Ground state of a quantum tree with seven Dirichlet ends

The wires are AB, AD, BC, BE, DF, FG, AO, CO, CO, DO, FO, GO, GO of length 1. On each, the Hamiltonian is −d²/dx². At an end marked O, ψ = 0. At the vertices A to G, ψ is continuous and its outgoing slopes add up to zero. Bound the lowest level λ₁.

Bounds are rounded outwards (lower ones down, upper ones up), and the tabulated energies are rounded up. Gaps come from the printed bounds.

The total length is 13, and cutting BE would isolate a part from O, so rearrangement onto an interval with one free end gives λ₁ ≥ π²/676 ≥ 0.0146.

The torsion function w solves −w″ = 1. Its vertex values, named after the vertices, obey Σ(own − neighbour's)/ℓ = Σℓ/2, summed over a vertex's wires, of lengths ℓ:

6A − 2B − 2D = 3
−2A + 6B − 2C − 2E = 3
−2B + 6C = 3
−2A + 6D − 2F = 3
−2B + 2E = 1
−2D + 6F − 2G = 3
−2F + 6G = 3

So (A, B, C, D, E, F, G) = (405, 561, 293, 336, 667, 285, 201)/212.

wire | ℓ | w, with x from the first end | maximum | ∫w | ∫w²
AB | 1 | 405/212 + 131x/106 − x²/2 | 2.646 at B | 2.362 | 5.624
AD | 1 | 405/212 + 37x/212 − x²/2 | 1.926 at x = 37/212 | 1.831 | 3.363
BC | 1 | 561/212 − 81x/106 − x²/2 | 2.646 at B | 2.097 | 4.534
BE | 1 | 561/212 + x − x²/2 | 3.146 at E | 2.980 | 8.900
DF | 1 | 84/53 + 55x/212 − x²/2 | 1.619 at x = 55/212 | 1.548 | 2.402
FG | 1 | 285/212 + 11x/106 − x²/2 | 1.350 at x = 11/106 | 1.230 | 1.526
AO | 1 | 405/212 − 299x/212 − x²/2 | 1.910 at A | 1.039 | 1.384
CO | 1 | 293/212 − 187x/212 − x²/2 | 1.382 at C | 0.774 | 0.760
CO | 1 | 293/212 − 187x/212 − x²/2 | 1.382 at C | 0.774 | 0.760
DO | 1 | 84/53 − 115x/106 − x²/2 | 1.585 at D | 0.876 | 0.978
FO | 1 | 285/212 − 179x/212 − x²/2 | 1.344 at F | 0.756 | 0.723
GO | 1 | 201/212 − 95x/212 − x²/2 | 0.9481 at G | 0.557 | 0.387
GO | 1 | 201/212 − 95x/212 − x²/2 | 0.9481 at G | 0.557 | 0.387

For a positive function, the least value of −w″/w is a lower bound (Barta), so λ₁ ≥ 1/max w ≥ 0.3178. As a trial state, w gives λ₁ ≤ ∫w/∫w² ≈ 17.38/31.73, at most 0.5478.

Grounding one more vertex (ψ = 0 there) gives a lowest level of at most λ₂. The new torsion function peaks at 2 for A, 53/40 for B, 2.292 for C, 11/4 for D, 1.510 for E, 3.016 for F and 28/9 for G. With B grounded it has A = 9/10, C = 1/2, D = 6/5, E = 1/2, F = 6/5, G = 9/10 and peaks on DF, so Barta gives λ₂ ≥ 0.754.

With more digits, the energy of w is 17.381/31.728 ≈ 0.5478, and its variance is 13/31.728 − 0.5478² ≈ 0.10965. Temple's bound is 0.5478 − 0.10965/(0.754 − 0.5478), so λ₁ ≥ 0.0160, no better than Barta's 0.3178. Each further step solves −v″ = w and replaces w by v. The table gives its energy and variance, and Temple's bound both with λ₂ ≥ 0.754 and with λ₂ ≥ 1.06, which an exact count of levels proves.

step | upper | variance | lower, with 0.754 | with 1.06 | smaller gap/upper | time so far
1 | 0.5478 | 0.10965 | 0.0160 | 0.3337 | 39% | <1 ms
2 | 0.49242 | 0.007515 | 0.4636 | 0.4791 | 2.7% | 2 ms
3 | 0.4831 | 0.00138 | 0.4780 | 0.4807 | 0.50% | 4 ms
4 | 0.48126 | 0.000273 | 0.48025 | 0.48078 | 0.10% | 7 ms